13 strictly correlated electrons in a dome-shaped dot with a Gaussian core

In the continuous plane, 13 electrons have a density ρ that is the sum of a part ∝ exp(−r²), holding 1.5, and a part ∝ (1 − r²/16)² for r < 4, holding 11.5. Pairs at distance d repel with w = 1/d. V is the least mean repulsion of any plan, a joint distribution of the 13 positions with density ρ.

Bounds on V are rounded outwards (lower ones down, upper ones up), and percentages come from the printed numbers unless stated otherwise.

A first bound uses only ∫r²ρ = 1.5·1 + 11.5·4 = 47.5. As Σ_{i<j} d² = 13Σ|r_i|² − |Σr_i|², the mean d² of the 78 pairs is at most (1/6)·47.5 ≈ 7.92, and since w is falling and convex in d², V is at least 78 times w at that d²: V ≥ 27.7.

Upper bounds. The mean number N(r) within r is 1, 2, … at r = 0.541, 0.792, 1.01, 1.20, 1.40, 1.59, 1.78, 1.98, 2.18, 2.40, 2.66, 2.99. Cut ρ into 2600 thin annuli of equal weight, deal them into 200 equally likely configurations, optimize each one's angles and rotate it at random. Placing electrons at N(r) = t, 1 + t, 2 + t, … for 0 < t < 1 gives V ≤ 36.706, the zigzag t, 2 − t, 2 + t, 4 − t, 4 + t, … gives 36.615, and annealing the deal gives 36.594 (7 s).

Lower bounds. Suppose w ≥ g = u(r) + u(r′) + Σ_{l≤L} K_l(r, r′) cos lθ at all radii and mutual angles θ, where each kernel K_l is positive semidefinite. Summed over all pairs and self-pairs, its term is a sum of squared multipole moments, which average at least those of ρ (zero for l > 0). So V ≥ 12∫ρu + ½∬ρρK₀ − ½Σ∫ρK_l(r, r). A semidefinite program finds g in 20 radial splines, and interval arithmetic checks it everywhere, lowering it slightly where needed. Gaps to the best plan are relative to its repulsion:
L | unknowns | V ≥ | gap | time | g at r = r′ = 1.7
0 | 210 | 25.957 | 29% | 4 s | 0.294
1 | 420 | 32.851 | 10% | 5 s | 0.413 + 0.171 cos θ
2 | 630 | 35.236 | 3.7% | 6 s | 0.483 + 0.271 cos θ + 0.082 cos 2θ
3 | 840 | 36.134 | 1.3% | 6 s | 0.529 + 0.341 cos θ + 0.136 cos 2θ + 0.043 cos 3θ
4 | 1050 | 36.452 | 0.39% | 7 s | 0.558 + 0.387 cos θ + 0.171 cos 2θ + 0.070 cos 3θ + 0.022 cos 4θ
6 | 1470 | 36.555 | 0.11% | 11 s | 0.581 + 0.424 cos θ + 0.203 cos 2θ + 0.095 cos 3θ + 0.040 cos 4θ + 0.013 cos 5θ + 0.003 cos 6θ
8 | 1890 | 36.557 | 0.10% | 13 s | 0.581 + 0.424 cos θ + 0.203 cos 2θ + 0.095 cos 3θ + 0.040 cos 4θ + 0.013 cos 5θ + 0.003 cos 6θ
Terms of g under 0.0005 in size are left out.

So 36.557 ≤ V ≤ 36.594. What follows is uncertified. In the best plan, multipole fluctuations account for 7% of the unrounded gap (l = 0), 7% (l = 1), 5% (l = 2), 7% (l = 3), 4% (l = 4) and 4% (l = 6). The rest is any other l, w − g on the plan's pairs, and discretization.

The bound's derivative approximates the Kantorovich potential v = δV/δρ; a trap −v would balance the repulsion. The last three columns are averages over the best plan, for an electron at r and for the count within r:
r | N(r) | ρ | v − v(3.4) | r² × outward force | distance to nearest neighbour | count's variance
0.24 | 0.21 | 1.1 | 4.97 | 0.03 | 1.0 | 0.2
0.41 | 0.59 | 1.1 | 4.84 | 0.17 | 1.0 | 0.2
0.77 | 1.90 | 0.90 | 4.36 | 0.94 | 1.0 | 0.4
1.1 | 3.47 | 0.73 | 3.79 | 2.28 | 1.1 | 0.3
1.3 | 4.50 | 0.64 | 3.41 | 3.32 | 1.1 | 0.7
1.6 | 6.07 | 0.52 | 2.81 | 5.10 | 1.3 | 0.3
1.8 | 7.11 | 0.46 | 2.42 | 6.34 | 1.3 | 0.3
2.1 | 8.61 | 0.37 | 1.84 | 8.11 | 1.4 | 0.7
2.4 | 9.98 | 0.28 | 1.32 | 9.56 | 1.5 | 0.3
2.7 | 11.14 | 0.20 | 0.854 | 10.50 | 1.7 | 0.6
3.2 | 12.46 | 0.089 | 0.214 | 11.49 | 1.9 | 0.3
3.4 | 12.75 | 0.053 | 0 | 11.73 | 2.0 | 0.2

How closely the rounded series for g follow w at r = r′ = 1.7 (rounded and not yet lowered, they can slightly exceed it):
θ | w | L = 1 | L = 2 | L = 4 | L = 8
15° | 2.253 | 0.578 | 0.816 | 1.140 | 1.257
30° | 1.136 | 0.561 | 0.759 | 0.968 | 1.015
45° | 0.769 | 0.534 | 0.675 | 0.760 | 0.764
60° | 0.588 | 0.499 | 0.578 | 0.585 | 0.586
75° | 0.483 | 0.457 | 0.482 | 0.472 | 0.480
90° | 0.416 | 0.413 | 0.401 | 0.409 | 0.415
105° | 0.371 | 0.369 | 0.342 | 0.370 | 0.370
120° | 0.340 | 0.328 | 0.307 | 0.338 | 0.339
150° | 0.304 | 0.265 | 0.289 | 0.297 | 0.304
180° | 0.294 | 0.242 | 0.294 | 0.294 | 0.295

Each program's dual is a relaxed pair distribution. In any plan 13 + 2⟨Σ_{i<j} cos lθ⟩ is a mean square, but these distributions need to keep it nonnegative only for l ≤ L:
l | L = 1 | L = 2 | L = 4 | L = 8 | plan
1 | 0.2 | 0.1 | 0.4 | 0.3 | 0.4
2 | −136 | 1.3 | 0.6 | 1.0 | 0.9
3 | 47 | −124 | 1.0 | 0.6 | 1.0
4 | 149 | 59 | 8 | 8 | 10
5 | −40 | 24 | −64 | 5 | 2.5
6 | −101 | 119 | 67 | 4 | 5